Frustrating spins 1/2 on a 10-site fragment of the face-centred cubic lattice

All 10 sites have spin s = 1/2. H = Σ J Sᵢ·Sⱼ over 15 bonds:
J = 1 on 1–4, 2–4, 3–4, 3–5, 3–7, 4–8, 6–8, 7–8, 7–9, 7–10
J = x on 1–2, 4–6, 4–7, 5–7, 9–10
As x rises from 0, bound the first point x* at which the ground state's total spin changes.

Bounds are rounded outwards (lower ones down, upper ones up), and the intercepts and slopes of the states' lines are rounded up. Percentages come from the printed bounds.

Write H = A + xB. For x ≤ 0, Lieb–Mattis applies to the sublattices {1,2,3,8,9,10} and {4,5,6,7}, of spins 6×1/2 = 3 and 4×1/2 = 2, so S = 1. Let E be the lowest energy with S = 1, and F that of the other 5 sectors. Certified diagonalization (<0.1 s) gives, at x = 0:
S | multiplets | energy ≥ | slope ⟨B⟩ ≤
0 | 42 | −3.836 | 0.814
1 | 90 | −3.951 | 0.990
2 | 75 | −3.399 | 0.938
3 | 35 | −2.620 | 0.628
4 | 9 | −0.448 | 1.034
The one sector left out has energy ≥ 2.499.

Split B into solvable pieces, with S(…) summing spins:
  0.5 S₄·S(6,7) ≥ −0.5×(1/2)×(1 + 1) = −0.5; likewise S₇·S(4,5)
  S₁·S₂ ≥ −(1/2)×(1/2 + 1) = −0.75; likewise S₉·S₁₀
  0.5 S₄·S₆ ≥ −0.5×(1/2)×(1/2 + 1) = −0.375; likewise S₅·S₇
Pairs in several pieces get their full J: 2×0.5 = 1 on 4–6, 4–7 (and pairs equivalent by symmetry). So B ≥ −2×0.5 − 2×0.75 − 2×0.375 = −3.25. By Weyl, F ≥ −3.836 − 3.25x while E's state at x = 0 gives E ≤ −3.95 + 0.99x, so x* ≥ 0.114/4.24 ≥ 0.0268.

E and F are concave, so they lie above their chords and below their states' lines ⟨A⟩ + x⟨B⟩. The spin holds while one of E's lines is under F's chords, and has changed once one of F's lines is under E's chords. A coarse scan first finds the spin changed at x = 1, so start there.
x = 1: E ≥ −3.65 with line −2.352 − 1.296x, and F ≥ −4.209 (S = 0) with line −1.637 − 2.571x.
  −3.95 + 0.99x minus F's chord is −0.114 at 0 and 1.249 at 1, so x* ≥ 1×0.114/1.363 ≥ 0.083.
  −1.637 − 2.571x minus E's chord is 2.314 at 0 and −0.558 at 1, so x* ≤ 1×2.314/2.872 ≤ 0.81.
x = 0.5: E ≥ −3.517 with line −3.866 + 0.702x, and F ≥ −3.506 (S = 0) with line −3.741 + 0.472x.
  [0, 0.5] is safe: at worst, at 0.5, −3.515 < −3.506.
  −3.866 + 0.702x minus F's chord is −0.009 at 0.5 and 1.045 at 1, so x* ≥ 0.5 + 0.5×0.009/1.054 ≥ 0.50.
  −1.637 − 2.571x minus E's chord is 0.5945 at 0.5 and −0.558 at 1, so x* ≤ 0.5 + 0.5×0.5945/1.1525 ≤ 0.76.
x = 0.6: E ≥ −3.451 with line −3.813 + 0.605x, and F ≥ −3.463 (S = 0) with line −3.691 + 0.382x.
  −3.866 + 0.702x minus F's chord is −0.009 at 0.5 and 0.0182 at 0.6, so x* ≥ 0.5 + 0.1×0.009/0.0272 ≥ 0.533.
  −3.691 + 0.382x minus E's chord is 0.017 at 0.5 and −0.0108 at 0.6, so x* ≤ 0.5 + 0.1×0.017/0.0278 ≤ 0.562.
x = 0.55: E ≥ −3.4823 with line −3.8423 + 0.6548x, and F ≥ −3.4831 (S = 0) with line −3.718 + 0.4274x.
  −3.8423 + 0.6548x minus F's chord is −0.0089 at 0.5 and 0.00094 at 0.55, so x* ≥ 0.5 + 0.05×0.0089/0.00984 ≥ 0.5452.
  −3.718 + 0.4274x minus E's chord is 0.0127 at 0.5 and −0.00063 at 0.55, so x* ≤ 0.5 + 0.05×0.0127/0.01333 ≤ 0.5477.
x = 0.546: E ≥ −3.4849 with line −3.8444 + 0.6587x, and F ≥ −3.4848 (S = 0) with line −3.72 + 0.431x.
  −3.8423 + 0.6548x minus F's chord is −0.0089 at 0.5 and 0.0000208 at 0.546, so x* ≥ 0.5 + 0.046×0.0089/0.0089208 ≥ 0.5458.
  −3.72 + 0.431x minus E's chord is 0.000226 at 0.546 and −0.00065 at 0.55, so x* ≤ 0.546 + 0.004×0.000226/0.000876 ≤ 0.5471.

So 0.5458 ≤ x* ≤ 0.5471. The width is 0.24% of the lower end, and Weyl's bound reached 4.9% of that end. To first order in x, S = 0 would cross at (−3.836 + 3.951)/(0.99 − 0.814) ≈ 0.653. Classical spins start to cant near 0.423. Further diagonalization finds a ground state with S = 0 at x = 0.549, 1, 1.5, 2, 3, 5 and 10.